A two-electron CdSe quantum dot in a magnetic field

Two electrons move in a continuous plane with ħω₀ = 2 meV of parabolic confinement and a perpendicular field of 0.5 T. CdSe is modelled by one band with m* = 0.13, dielectric constant 9.5 and |g*| = 0.7, taking 1 hartree = 27211.4 meV and μ_B = 0.057884 meV/T as exact. Is the ground state a singlet or a triplet?

Bounds on ε, on energies and on the fields at which levels change order are rounded outwards (lower ones down, upper ones up). Percentages come from the printed bounds.

In meV, ½ħω_c = 0.057884 × 0.5/0.13 = 0.222631, ħω = √(2² + 0.222631²) = 2.01235, and the effective hartree is 27211.4 × 0.13/9.5² = 39.1965. So the relative motion is p² + r²/4 + λ/r with λ = √(39.1965/2.01235) = 4.41339. If λ/r raises its lowest level of angular momentum m by ε, the energy is 2.01235(2 + m + ε) − 0.222631m, less 0.7 × 0.057884 × 0.5 = 0.020259 for the triplets of odd m. Only m ≥ 0 can win.

In the free state, Bazley gives ε ≥ min(λ/⟨r⟩, 2), and first order ε ≤ λ⟨r⟩/(2m + 1). The tangent 1/r ≥ 3/2a − r²/2a³ leaves an oscillator.
m | ⟨r⟩ | Bazley | a | tangent | first order
0 | √(π/2) | 2.000 | 2.2 | 3.0091 + 1(√0.1710 − 1), so 2.422 | 5.532
1 | (3/2)√(π/2) | 2.000 | 2.5 | 2.6480 + 2(√0.4351 − 1), so 1.967 | 2.766
2 | (15/8)√(π/2) | 1.878 | 2.8 | 2.3643 + 3(√0.5979 − 1), so 1.684 | 2.075

Now let f be that state times n powers of r. Rayleigh–Ritz gives upper bounds, and the inner projection λ/r ≥ λ|g⟩⟨g|r|g⟩⁻¹⟨g|, on the functions g = (free Hamiltonian − energy)f, gives lower ones.
m | at λ = 0 | simple bounds | n = 8
0 | 4.025 | [8.898, 15.158] | [10.16725, 10.16726]
1 | 5.794 | [9.818, 11.361] | [10.43632, 10.43633]
2 | 7.604 | [11.383, 11.780] | [11.41035, 11.41036]
The tangent at a = 3.1 puts m = 3 above 12.374 even with the Zeeman term, and rises by about 1.5 for each further m. So the ground state is the m = 0 singlet, with the m = 1 triplet 0.26906 to 0.26908 meV higher. Of the listed m, the simple bounds would leave m = 0 and 1 open.

The first five m have these energies at other fields, where a higher m may lie lower.
B (T) | ħω | λ | m = 0 | m = 1 | m = 2 | m = 3 | m = 4
0 | √(4 + 0²) = 2.000 | 4.427 | [10.118, 10.119] | [10.625, 10.626] | [11.793, 11.794] | [13.273, 13.274] | [14.914, 14.915]
0.125 | √(4 + 0.05566²) = 2.001 | 4.426 | [10.121, 10.122] | [10.568, 10.569] | [11.686, 11.687] | [13.105, 13.106] | [14.697, 14.698]
0.25 | √(4 + 0.1113²) = 2.003 | 4.424 | [10.130, 10.131] | [10.517, 10.518] | [11.586, 11.587] | [12.947, 12.948] | [14.490, 14.491]
0.75 | √(4 + 0.33395²) = 2.0277 | 4.397 | [10.228, 10.229] | [10.381, 10.382] | [11.264, 11.265] | [12.403, 12.404] | [13.766, 13.767]
1 | √(4 + 0.4453²) = 2.049 | 4.374 | [10.312, 10.313] | [10.351, 10.352] | [11.148, 11.149] | [12.183, 12.184] | [13.464, 13.465]
1.5 | √(4 + 0.667892²) = 2.10857 | 4.312 | [10.548, 10.549] | [10.364, 10.365] | [11.001, 11.002] | [11.844, 11.845] | [12.975, 12.976]

These selected pairs of levels provably change order:
m | n | between (T) | width/upper end | time
0 and 1 | 2 | not resolved | – | –
0 and 1 | 3 | 1.066 and 1.102 | 3.3% | 0.23 s
0 and 1 | 4 | 1.08573 and 1.08574 | 0.00092% | 0.19 s
1 and 3 | 8 | 4.36671 and 4.36672 | 0.00023% | 0.23 s
1 and 2 | 8 | 4.20637 and 4.20638 | 0.00024% | 0.23 s